A lower bound worked in full for NCl₂ with N–Cl1 at 2.5 Å, (5e, 4o)

The model geometry is C2v, with these bond lengths in Å: each N–Cl 1.70. Angle: Cl1–N–Cl2 111°. From there N–Cl1 is set to 2.5 Å, the pieces moving rigidly. H is the Coulomb Hamiltonian of 5 electrons in the 4 natural orbitals of a ²A″ CASSCF/def2-SVP solution, with 18 inner orbitals (15 a′, 3 a″) kept full.

Orbitals (Cs labels; main atomic weights):
1 (a″): π(N–Cl); Cl1 3p 72%, Cl2 3p 24%
2 (a′): σ(N–Cl1); Cl1 3p 52%, N 2p 45%
3 (a″): N 2pπ
4 (a′): σ*(N–Cl1); N 2p 50%, Cl1 3p 46%

With E_pq = Σ_σ a†_pσ a_qσ, and leaving out the constant energy of the nuclei and inner orbitals, H = Σ h_pq E_pq + ½ Σ (pq|rs)(E_pq E_rs − δ_qr E_ps). The integrals below, rounded to whole millihartrees (mEh), define this finite model, whose lower bounds say nothing about the continuum. Those not related to them by permutation symmetry are zero.
h₁₁ = −1726, h₂₂ = −1841, h₃₃ = −1799, h₄₄ = −1756, h₁₃ = −102, h₂₄ = 46
(11|11) = 378, (22|22) = 410, (33|33) = 667, (44|44) = 441, (11|22) = 316, (11|33) = 237, (11|44) = 316, (22|33) = 395, (22|44) = 420, (33|44) = 430
(12|12) = 12, (13|13) = 17, (14|14) = 12, (23|23) = 16, (24|24) = 190, (34|34) = 19
(11|13) = −12, (11|24) = 76, (12|14) = 10, (12|23) = 2, (12|34) = −4, (13|22) = 25, (13|24) = −33, (13|33) = 69, (13|44) = 29, (14|23) = −3, (14|34) = 2, (22|24) = −22, (23|34) = −16, (24|33) = −194, (24|44) = −45

Enclose its lowest doublet energy E by a trial state and a certificate short enough to check.

Energy bounds are rounded outwards (lower ones down, upper ones up), and floors on eigenvalues and the certificate's constant are rounded down. Gaps come from the printed energies.

The determinant Φ with occupations |2210⟩ has E₀ = 2h₁₁ + 2h₂₂ + h₃₃ + (11|11) + (22|22) + 4(11|22) + 2(11|33) + 2(22|33) − 2(12|12) − (13|13) − (23|23) = −5674. These orthogonal functions have its spin:
E₄₂²Φ/2, with coupling to Φ (24|24) = 190, lies −2h₂₂ + 2h₄₄ − (22|22) + (44|44) − 4(11|22) + 4(11|44) − 2(22|33) + 2(33|44) + 2(12|12) − 2(14|14) + (23|23) − (34|34) = 268 above it
E₃₂E₄₃Φ, with squared norm 2 and coupling to Φ −h₂₄ − 2(11|24) + (12|14) − (22|24) + 2(23|34) − (24|33) = −4
On Φ and these, H − E₀ has the lower triangle [0; 190, 268; −4, 67, 115]. The coefficients 1, −0.54, 0.12 give E ≤ −5674 − 135.0384/1.3204 ≤ −5776.27. Full CI, which is numerically exact, gives E ≤ −5782.208, so the correlation energy E₀ − E is 108.208 mEh.

On 5 electrons, H is a sum over pairs of K = (h + h′)/4 + v, where h and h′ act on the pair's two electrons and v is their repulsion. A doublet has on average 4 singlet and 6 triplet pairs. Each costs at least K's lowest eigenvalue for its spin (the D condition). The normalized pair 11 has 2×(−1726)/4 + 378 = −485.0, and 12 has (−1726 − 1841)/4 + 316 ± 12. Here are K's blocks, as rounded lower triangles, each with a floor on its eigenvalues that was proved by exact elimination.
Singlet 11, 13, 22, 24, 33, 44: [−485.0; −53.0, −627.3; 12.0, 2.8, −510.5; 14.1, −7.0, −14.8, −289.3; 17.0, 61.5, 16.0, −22.6, −232.5; 12.0, 2.8, 190.0, −47.4, 19.0, −437.0] ≥ −668.3
Singlet 12, 14, 23, 34: [−563.8; 97.5, −542.5; 1.5, −37.0, −499.0; −36.0, 5.5, −198.5, −439.8] ≥ −675.1
Triplet 12, 14, 23, 34: [−587.8; 77.5, −566.5; 2.5, 29.0, −531.0; −30.0, 1.5, 166.5, −477.8] ≥ −678.3
Triplet 13, 24: [−661.3; −1.0, −669.3] ≥ −669.5
So E ≥ −4×675.1 − 6×678.3 = −6770.2, a gap of 913% of the correlation energy.

Holes give the Q condition. The full shell has the Fock elements F₁₁ = −1726 + 378 + 2×316 − 12 + 2×237 − 17 + 2×316 − 12 = 349, F₂₂ = −1841 + 410 + 2×316 − 12 + 2×395 − 16 + 2×420 − 190 = 613, F₃₃ = −1799 + 667 + 2×237 − 17 + 2×395 − 16 + 2×430 − 19 = 940, F₄₄ = −1756 + 441 + 2×316 − 12 + 2×420 − 190 + 2×430 − 19 = 796, F₁₃ = 59 and F₂₄ = −251, and the energy tr(h + F) = −4424. Its 3 holes have −F for h and the same repulsion, and form 1.5 singlet and 1.5 triplet pairs.
Singlet 11, 13, 22, 24, 33, 44: [29.0; −58.7, −390.5; 12.0, 2.8, −203.0; 14.1, −7.0, 146.4, −94.5; 17.0, 55.9, 16.0, −22.6, −273.0; 12.0, 2.8, 190.0, 113.8, 19.0, −355.0] ≥ −484.5
Singlet 12, 14, 23, 34: [−153.0; 211.5, −244.5; −2.5, −37.0, −365.5; −36.0, 1.5, −84.5, −419.0] ≥ −483.8
Triplet 12, 14, 23, 34: [−177.0; 191.5, −268.5; 6.5, 29.0, −397.5; −30.0, −2.5, 52.5, −457.0] ≥ −490.4
Triplet 13, 24: [−424.5; −1.0, −474.5] ≥ −474.6
So E ≥ −4424 − 1.5×484.5 − 1.5×490.4 ≥ −5886.4, a gap of 96%.

Subtracting squares first does better. Let γ_pq = ⟨E_pq⟩ and Γ_pq,rs = Σ_στ ⟨a†_pσ a†_qτ a_sτ a_rσ⟩ = Γ_qp,sr = Γ_rs,pq in a real state, so that ⟨H⟩ = Σ h_pq γ_pq + ½ Σ (pr|qs) Γ_pq,rs. ‖B‖² is ⟨B†B⟩ summed over any spin components, P†_pq = a†_p↑a†_q↓ + a†_q↑a†_p↓ (one term if p = q), and T†_pq creates a normalized triplet pair.
s₁ = ‖E₂₄ − 0.89E₃₃ + 0.5E₄₂ + 0.44E₁₁‖² = 0.1936γ₁₁ + 0.25γ₂₂ + 0.7921γ₃₃ + γ₄₄ + 0.1936Γ₁₁,₁₁ − 0.7832Γ₁₃,₁₃ + 1.25Γ₂₄,₄₂ + 0.7921Γ₃₃,₃₃ + 1.32Γ₁₂,₁₄ + Γ₂₂,₄₄ − 2.67Γ₂₃,₄₃
s₂ = ‖T†₁₃ − 0.05T†₂₄‖² = 3.0075 − 1.5γ₁₁ − 0.00375γ₂₂ − 1.5γ₃₃ − 0.00375γ₄₄ + 0.5Γ₁₃,₁₃ − 0.5Γ₁₃,₃₁ + 0.00125Γ₂₄,₂₄ − 0.00125Γ₂₄,₄₂ − 0.05Γ₁₃,₂₄ + 0.05Γ₁₃,₄₂
s₃ = ‖P†₁₁ − 0.14P†₁₃‖² = 1.0392 − 1.0196γ₁₁ − 0.0196γ₃₃ + 0.28γ₁₃ + 0.5Γ₁₁,₁₁ + 0.0196Γ₁₃,₁₃ + 0.0196Γ₁₃,₃₁ − 0.28Γ₁₁,₁₃
s₄ = ‖E₂₄ + 0.53E₄₂ − 0.43E₁₃ − 0.31E₃₁‖² = 0.0961γ₁₁ + 0.2809γ₂₂ + 0.1849γ₃₃ + γ₄₄ + 0.281Γ₁₃,₃₁ + 1.2809Γ₂₄,₄₂ + 0.2666Γ₁₁,₃₃ − 1.0758Γ₁₂,₃₄ − 1.1886Γ₁₄,₃₂ + 1.06Γ₂₂,₄₄
s₅ = ‖P†₁₂ + 0.87P†₁₄‖² = 3.5138 − 1.7569γ₁₁ − γ₂₂ − 0.7569γ₄₄ − 1.74γ₂₄ + Γ₁₂,₁₂ + Γ₁₂,₂₁ + 0.7569Γ₁₄,₁₄ + 0.7569Γ₁₄,₄₁ + 1.74Γ₁₂,₁₄ + 1.74Γ₁₂,₄₁
s₆ = ‖T†₁₂ + 0.83T†₁₄‖² = 5.0667 − 2.53335γ₁₁ − 1.5γ₂₂ − 1.03335γ₄₄ − 2.49γ₂₄ + 0.5Γ₁₂,₁₂ − 0.5Γ₁₂,₂₁ + 0.34445Γ₁₄,₁₄ − 0.34445Γ₁₄,₄₁ + 0.83Γ₁₂,₁₄ − 0.83Γ₁₂,₄₁
s₇ = ‖P†₂₂ + 0.67P†₂₄ + 0.48P†₄₄‖² = 2.1282 − 1.4489γ₂₂ − 0.6793γ₄₄ − 1.9832γ₂₄ + 0.5Γ₂₂,₂₂ + 0.4489Γ₂₄,₂₄ + 0.4489Γ₂₄,₄₂ + 0.1152Γ₄₄,₄₄ + 1.34Γ₂₂,₂₄ + 0.48Γ₂₂,₄₄ + 0.6432Γ₂₄,₄₄
s₈ = ‖P†₃₃ + 0.61P†₁₃ − 0.1P†₂₄‖² = 1.7642 − 0.3721γ₁₁ − 0.01γ₂₂ − 1.3721γ₃₃ − 0.01γ₄₄ − 1.22γ₁₃ + 0.3721Γ₁₃,₁₃ + 0.3721Γ₁₃,₃₁ + 0.01Γ₂₄,₂₄ + 0.01Γ₂₄,₄₂ + 0.5Γ₃₃,₃₃ − 0.122Γ₁₃,₂₄ + 1.22Γ₁₃,₃₃ − 0.122Γ₁₃,₄₂ − 0.2Γ₂₄,₃₃
s₉ = ‖T†₂₄ + 0.05T†₁₃‖² = 3.0075 − 0.00375γ₁₁ − 1.5γ₂₂ − 0.00375γ₃₃ − 1.5γ₄₄ + 0.00125Γ₁₃,₁₃ − 0.00125Γ₁₃,₃₁ + 0.5Γ₂₄,₂₄ − 0.5Γ₂₄,₄₂ + 0.05Γ₁₃,₂₄ − 0.05Γ₁₃,₄₂
s₁₀ = ‖P†₁₄ − 0.87P†₁₂‖² = 3.5138 − 1.7569γ₁₁ − 0.7569γ₂₂ − γ₄₄ + 1.74γ₂₄ + 0.7569Γ₁₂,₁₂ + 0.7569Γ₁₂,₂₁ + Γ₁₄,₁₄ + Γ₁₄,₄₁ − 1.74Γ₁₂,₁₄ − 1.74Γ₁₂,₄₁

In ⟨H⟩ − 81s₁ − 53.8s₂ − 272.1s₃ − 52s₄ − 63s₅ − 104.1s₆ − 63s₇ − 67s₈ − 33.5s₉ − 2s₁₀, these coefficients change:
constant: −3.0075×53.8 − 1.0392×272.1 − 3.5138×63 − 5.0667×104.1 − 2.1282×63 − 1.7642×67 − 3.0075×33.5 − 3.5138×2 ≥ −1553.44
γ₁₁: −1726 − 0.1936×81 + 1.5×53.8 + 1.0196×272.1 − 0.0961×52 + 1.7569×63 + 2.53335×104.1 + 0.3721×67 + 0.00375×33.5 + 1.7569×2 ≈ −985.57
γ₂₂: −1841 − 0.25×81 + 0.00375×53.8 − 0.2809×52 + 63 + 1.5×104.1 + 1.4489×63 + 0.01×67 + 1.5×33.5 + 0.7569×2 ≈ −1512.79
γ₃₃: −1799 − 0.7921×81 + 1.5×53.8 + 0.0196×272.1 − 0.1849×52 + 1.3721×67 + 0.00375×33.5 ≈ −1694.69
γ₄₄: −1756 − 81 + 0.00375×53.8 − 52 + 0.7569×63 + 1.03335×104.1 + 0.6793×63 + 0.01×67 + 1.5×33.5 + 2 ≈ −1637.83
γ₁₃: −204 − 0.28×272.1 + 1.22×67 ≈ −198.45
γ₂₄: 92 + 1.74×63 + 2.49×104.1 + 1.9832×63 − 1.74×2 ≈ 582.29
Γ₁₁,₁₁: 189 − 0.1936×81 − 0.5×272.1 ≈ 37.27
Γ₁₂,₁₂: 316 − 63 − 0.5×104.1 − 0.7569×2 ≈ 199.44
Γ₁₂,₂₁: 12 − 63 + 0.5×104.1 − 0.7569×2 ≈ −0.46
Γ₁₃,₁₃: 237 + 0.7832×81 − 0.5×53.8 − 0.0196×272.1 − 0.3721×67 − 0.00125×33.5 ≈ 243.23
Γ₁₃,₃₁: 17 + 0.5×53.8 − 0.0196×272.1 − 0.281×52 − 0.3721×67 + 0.00125×33.5 ≈ −0.93
Γ₁₄,₁₄: 316 − 0.7569×63 − 0.34445×104.1 − 2 ≈ 230.46
Γ₁₄,₄₁: 12 − 0.7569×63 + 0.34445×104.1 − 2 ≈ −1.83
Γ₂₂,₂₂: 205 − 0.5×63 = 173.5
Γ₂₄,₂₄: 420 − 0.00125×53.8 − 0.4489×63 − 0.01×67 − 0.5×33.5 ≈ 374.23
Γ₂₄,₄₂: 190 − 1.25×81 + 0.00125×53.8 − 1.2809×52 − 0.4489×63 − 0.01×67 + 0.5×33.5 ≈ 10.01
Γ₃₃,₃₃: 333.5 − 0.7921×81 − 0.5×67 ≈ 235.84
Γ₄₄,₄₄: 220.5 − 0.1152×63 ≈ 213.24
Γ₁₁,₁₃: −24 + 0.28×272.1 ≈ 52.19
Γ₁₁,₃₃: 17 − 0.2666×52 ≈ 3.14
Γ₁₂,₁₄: 152 − 1.32×81 − 1.74×63 − 0.83×104.1 + 1.74×2 ≈ −147.46
Γ₁₂,₃₄: −66 + 1.0758×52 ≈ −10.06
Γ₁₂,₄₁: 20 − 1.74×63 + 0.83×104.1 + 1.74×2 ≈ 0.26
Γ₁₃,₂₄: −8 + 0.05×53.8 + 0.122×67 − 0.05×33.5 ≈ 1.19
Γ₁₃,₃₃: 138 − 1.22×67 = 56.26
Γ₁₃,₄₂: −6 − 0.05×53.8 + 0.122×67 + 0.05×33.5 ≈ 1.16
Γ₁₄,₃₂: −66 + 1.1886×52 ≈ −4.19
Γ₂₂,₂₄: −44 − 1.34×63 = −128.42
Γ₂₂,₄₄: 190 − 81 − 1.06×52 − 0.48×63 = 23.64
Γ₂₃,₄₃: −388 + 2.67×81 = −171.73
Γ₂₄,₃₃: −32 + 0.2×67 = −18.6
Γ₂₄,₄₄: −90 − 0.6432×63 ≈ −130.52
Sharing each, unrounded, among its equal moments gives new integrals, and a new K.
Singlet 11, 13, 22, 24, 33, 44: [−418.25; 1.82, −427.76; 12.00, 2.83, −409.40; 14.14, 1.17, 12.13, −403.41; 3.14, 4.70, 16.00, −13.15, −375.66; 12.00, 2.83, 23.64, 10.64, 19.00, −392.43] ≥ −428.64
Singlet 12, 14, 23, 34: [−425.62; −0.81, −427.22; 2.19, −6.10, −390.87; −8.03, 6.19, −29.08, −384.13] ≥ −428.32
Triplet 12, 14, 23, 34: [−424.69; −1.08, −423.56; 1.81, −1.90, −422.87; −2.03, 2.19, −2.92, −422.13] ≥ −425.89
Triplet 13, 24: [−425.90; 0.02, −423.43] ≥ −425.91
So E ≥ −1553.44 − 4×428.64 − 6×425.91 = −5823.46, a gap of 38%, and with the short trial state −5823.46 ≤ E ≤ −5776.27.

What each square buys, with the weights optimized afresh each time:
square | E ≥ with those up to it | E ≥ with all but it
s₁ | −6209 | −6102
s₂ | −6155 | −5905.4
s₃ | −6119 | −6078
s₄ | −6074 | −6011
s₅ | −6014 | −5983
s₆ | −5964.6 | −5962.1
s₇ | −5926.6 | −5895.2
s₈ | −5870.4 | −5926.5
s₉ | −5826.5 | −5865.7
s₁₀ | −5822.6 | −5826.5

A semidefinite program over all squares of aa, a†a† and a†a (DQG) certifies −5785.57 (a gap of 3.1%, in 0.02 s). Adding T1 and T2′, the sums of two squares of cubic operators whose three-electron terms cancel, gives −5782.230 (a gap of 0.020%, in 0.05 s).